Moment hierarchy for a compass–Heisenberg-type model on the frustrated bilayer kagome lattice, K = (−1, −1, −1), J = 1

Spins 1/2 with Pauli matrices σ = (X, Y, Z) sit on the infinite frustrated bilayer kagome lattice. Its 2D cell has six sites (A1 to A6), and A5(1,−1) is A5 shifted by (1,−1) cells. Each cell's 27 bonds form three symmetry classes:
class 1, K₁ = −1: x-bonds A1–A3, A1–A4, A2–A5(1,−1), A2–A6(1,0), A3–A4, A5–A6(0,1); y-bonds A1–A3(−1,1), A1–A4(0,1), A2–A5, A2–A6, A3–A4(1,0), A5–A6 (in a layer, making separate nets)
class 2, K₂ = −1: z-bonds A1–A5, A2–A3, A4–A6 (rungs, making dimers)
class 3, K₃ = −1: x-bonds A1–A2, A1–A6(0,1), A2–A4(1,0), A3–A5(1,−1), A3–A6, A4–A5; y-bonds A1–A2(−1,1), A1–A6, A2–A4, A3–A5, A3–A6(1,0), A4–A5(0,−1) (diagonals between the layers, making a connected net)
H = Σ K σᵞᵢσᵞⱼ + J Σ σᵢ·σⱼ counts each bond once, with J = 1. Here γ is the bond's own axis. Bound the ground-state energy per site, e.

Bounds and proved ranges are rounded outwards (lower ends down, upper ends up). Gaps and percentages come from the printed numbers.

Let k₁, k₂, k₃ be the means of ⟨σᵞσᵞ⟩ over each class and c₁, c₂, c₃ those of ⟨σ·σ⟩ over each class. Then e = −2k₁ − 0.5 k₂ − 2k₃ + 2c₁ + 0.5 c₂ + 2c₃. A symmetry that permutes the bonds' axes permutes X, Y and Z with them, by a rotation that includes time reversal if the permutation is odd. One bond is diagonal in Bell states, with levels −2, 2, 0, 0. Term by term, e ≥ −(9/2) × 2 = −9.0000.

Any state bounds e from above. These repeat a unit along the given cell vectors, perhaps with commuting or disjoint gates on top, so that interval arithmetic can evaluate them on the infinite lattice.
optimized unit | repeated by | e ≤
twelve unentangled spins | (1,0) (1,−2) | −1.6673
twelve spins with 54 commuting gates exp(−iθSᶻSᶻ), one a bond, in local axes | (1,0) (1,−2) | −1.8309
one 14-site and one 10-site cluster | (2,0) (0,2) | −1.7864
one 12-site cluster joined by three 4-site gates | (1,0) (1,−2) | −1.8377

The matrix ⟨P†Q⟩ over any list of operators is positive semidefinite in every state. A ground state averaged over symmetries keeps its energy, so entries can be equated under translations and 12 point operations, and many vanish or coincide by spin symmetries and time reversal. Optimizing over the remaining entries, or moments, is a semidefinite program, whose dual certificate is verified in interval arithmetic. The list is centred on A1, with 1 included, and reach is the sum of an operator's sites' distances from the centre, in bonds. For example, with A1, A3, A4(0,1), A5 as sites 0 to 3, the matrix's real part includes
P \ Q | X₀ | X₁ | X₂ | iZ₀Y₂ | iZ₀Y₃
X₀ | 1 | k₁ | ⟨X₀X₂⟩ | k₁ | ⟨Y₀Y₃⟩
X₁ | k₁ | 1 | ⟨X₁X₂⟩ | 0 | 0
X₂ | ⟨X₀X₂⟩ | ⟨X₁X₂⟩ | 1 | −⟨Z₀Z₂⟩ | 0
iZ₀Y₂ | k₁ | 0 | −⟨Z₀Z₂⟩ | 1 | k₃
iZ₀Y₃ | ⟨Y₀Y₃⟩ | 0 | 0 | k₃ | 1

rung | operators added (how many) | moments | e ≥ | relative gap to −1.8377 | seconds
1 | X, Y, Z to reach 1 (30); H's own bond strings to reach 1 (27) | 24 | −2.4765 | 35% | <0.1
2 | X, Y, Z to reach 5 (402); H's own bond strings to reach 2 (87) | 888 | −2.3174 | 26% | 1
3 | other Pauli strings on bonds to reach 2 (174) | 1330 | −2.2097 | 20% | 3
4 | X, Y, Z to reach 7 (750); H's own bond strings to reach 4 (255); other Pauli strings on bonds to reach 4 (510) | 6912 | −2.2080 | 20% | 150

Starting from rung 3's −2.2097, each group of operators is either dropped or extended by one shell, and the extensions' gains were used to choose rung 4:
operators | e ≥ if dropped | next reach (how many) | moments | e ≥ if extended
X, Y, Z | −2.3158 | 6 (570) | 1522 | −2.2090
H's own bond strings | −2.3190 | 3 (183) | 2620 | −2.2097
other Pauli strings on bonds | −2.3174 | 3 (366) | 3050 | −2.2091
Dropping H's own bond strings costs most, 0.1093 or 29% of that rung's gap.

Rung 4 raises the −9.0000 found by hand to −2.2080, with a separate certificate that isn't printed. So −2.2080 ≤ e ≤ −1.8377, which is 0.1704 to 0.5407 below the unentangled state's −1.6673. Minimizing and maximizing a mean under rung 3 and e ≤ −1.8377 bounds it too.
symmetry-averaged mean | rung 4, uncertified | best trial state | proved range
k₁ | −0.179 | −0.014 | −0.334 to 0.382
k₂ | 0.506 | 0.368 | −0.173 to 0.912
k₃ | 0.029 | 0.042 | not run
c₁ | −0.741 | −0.401 | not run
c₂ | 0.661 | −0.048 | not run
c₃ | −0.551 | −0.386 | −1.202 to 0.208

At other values of J, rung 3 and a state with commuting gates, its repeating unit and angles chosen afresh for each row, give these bounds, beside some of the rung's uncertified means:
J | e ≥ | e ≤ | relative gap | c₁ | c₂ | c₃
0.25 | −1.4208 | −1.1817 | 20% | 0.29 | 0.48 | 0.39
0.5 | −1.3506 | −1.1879 | 14% | −0.20 | 0.37 | −0.20
0.75 | −1.6890 | −1.4672 | 15% | −0.60 | 0.37 | −0.40
1.25 | −2.7950 | −2.2369 | 25% | −0.75 | 0.79 | −0.65
1.5 | −3.4103 | −2.6827 | 27% | −0.76 | 0.88 | −0.72
2 | −4.6897 | −3.6467 | 29% | −0.77 | 0.95 | −0.76